Certified correlations of the spin-½ Heisenberg bond-alternating diamond chain

Each cell n ∈ ℤ has spins aₙ, bₙ and cₙ of length ½ (ħ = 1), and

H = Σₙ [aₙ·bₙ + aₙ·cₙ + 0.75 (bₙ·aₙ₊₁ + cₙ·aₙ₊₁) + 0.5 bₙ·cₙ].

Bound the mean of O = aₙ·aₙ₊₁, averaged over n, in every ground state, and then other correlations.

Bounds, including those on probabilities, are rounded outwards (lower ones down, upper ones up). Widths and probabilities come from the printed bounds.

The spectrum of O runs from −0.75 to 0.25. A matrix-product state of bond dimension χ = 32 has energy at most U = −1.1598 per cell. A ground state of H is a trial state for H + tΣₙO, so if that operator's energy is at least L(t), then t⟨O⟩ ≥ L(t) − U.

For t = 0.5, that operator is the sum of the translates of

K = 0.2 a₁·b₁ + 0.8 a₂·b₂ + 0.2 a₁·c₁ + 0.8 a₂·c₂ + 0.75 b₁·a₂ + 0.75 c₁·a₂ + 0.25 b₁·c₁ + 0.25 b₂·c₂ + 0.5 a₁·a₂.

The sectors of K begin at −0.95 for total spin 0, −1.098 for 1, −1.046 for 2 and 1.125 for 3. So ⟨O⟩ ≥ (−1.098 + 1.1598)/0.5 ≥ 0.123.

Averaged over translations, any state's density matrix on the consecutive sites b₁, c₁, a₂, b₂, c₂, a₃, b₃, c₃, a₄, b₄, c₄ (written b₁…c₄) has equal marginals on its first and last eight spins. Minimizing the energy over all such matrices, at round values of t picked with hindsight from the optimization below, gives:

t | L(t) | ⟨O⟩
−0.5 | −1.257 | ≤ 0.195
−0.2 | −1.1983 | ≤ 0.193
−0.1 | −1.1796 | ≤ 0.198
0.1 | −1.1438 | ≥ 0.160
0.2 | −1.1266 | ≥ 0.166
0.5 | −1.079 | ≥ 0.161

With t optimized for each side, and shown rounded, the interval closes as follows. Each row rests on separate certificates, which are not printed. At infinite t, H drops out, which leaves a bound on O alone, such as an end of its spectrum. Widths are fractions of the operator's spectral range.

best cluster tried of each length, by L(0) | L(0) | best t (lower, upper) | ⟨O⟩ | width | time
a₁…a₂ | −1.62501 | 1.25, −∞ | −0.123 to 0.25 | 37% | 0.05 s
a₁…c₂ | −1.198 | 0.57, −∞ | 0.136 to 0.25 | 11% | 0.09 s
b₁…b₃ | −1.184 | 0.51, −4.2 | 0.120 to 0.247 | 13% | 0.1 s
b₁…c₃ | −1.175 | 0.55, −0.98 | 0.140 to 0.220 | 8.0% | 0.1 s
a₁…c₃ | −1.1665 | 0.41, −0.64 | 0.162 to 0.215 | 5.3% | 0.3 s
b₁…b₄ | −1.1624 | 0.27, −0.33 | 0.164 to 0.200 | 3.6% | 0.9 s
b₁…c₄ | −1.1614 | 0.24, −0.275 | 0.166 to 0.192 | 2.6% | 4 s

Without any U, b₁…c₄ allows −0.501 to 0.25; with U = −0.74999 (χ = 1), −0.201 to 0.25; with U = −1.094 (χ = 2), 0.076 to 0.239.

The same method bounds other means. The last two columns, from the density matrix that gives L(0) and from the trial state, are uncertified.

operator | spectral range | proved on b₁…c₄ | width | at L(0) | trial state
aₙ·bₙ | 1 | −0.440 to −0.378 | 6.2% | −0.409 | −0.410
bₙ·aₙ₊₁ | 1 | −0.342 to −0.282 | 6.0% | −0.312 | −0.310
bₙ·cₙ | 1 | 0.2451 to 0.25 | 0.49% | 0.2500 | 0.2500
cₙ·bₙ₊₁ | 1 | 0.201 to 0.223 | 2.2% | 0.213 | 0.210
aₙ·aₙ₊₁ | 1 | 0.166 to 0.192 | 2.6% | 0.179 | 0.176
aₙ·bₙ₊₁ | 1 | −0.191 to −0.139 | 5.2% | −0.165 | −0.159
cₙ·aₙ₊₂ | 1 | −0.182 to −0.126 | 5.6% | −0.154 | −0.146
cₙ·bₙ₊₂ | 1 | 0.155 to 0.198 | 4.3% | 0.180 | 0.170
aₙ·aₙ₊₂ | 1 | 0.077 to 0.147 | 7.0% | 0.118 | 0.105

These averages over n have consequences. The spins aₙ and bₙ are entangled for at least some n, as −0.378 < −0.25, the limit for separable states, and form a singlet with mean probability 62.8 to 69.0%. The spins bₙ and aₙ₊₁ are entangled for at least some n, as −0.282 < −0.25, and form a singlet with mean probability 53.2 to 59.2%. The term 0.5 bₙ·cₙ has a positive mean energy, at least 0.122.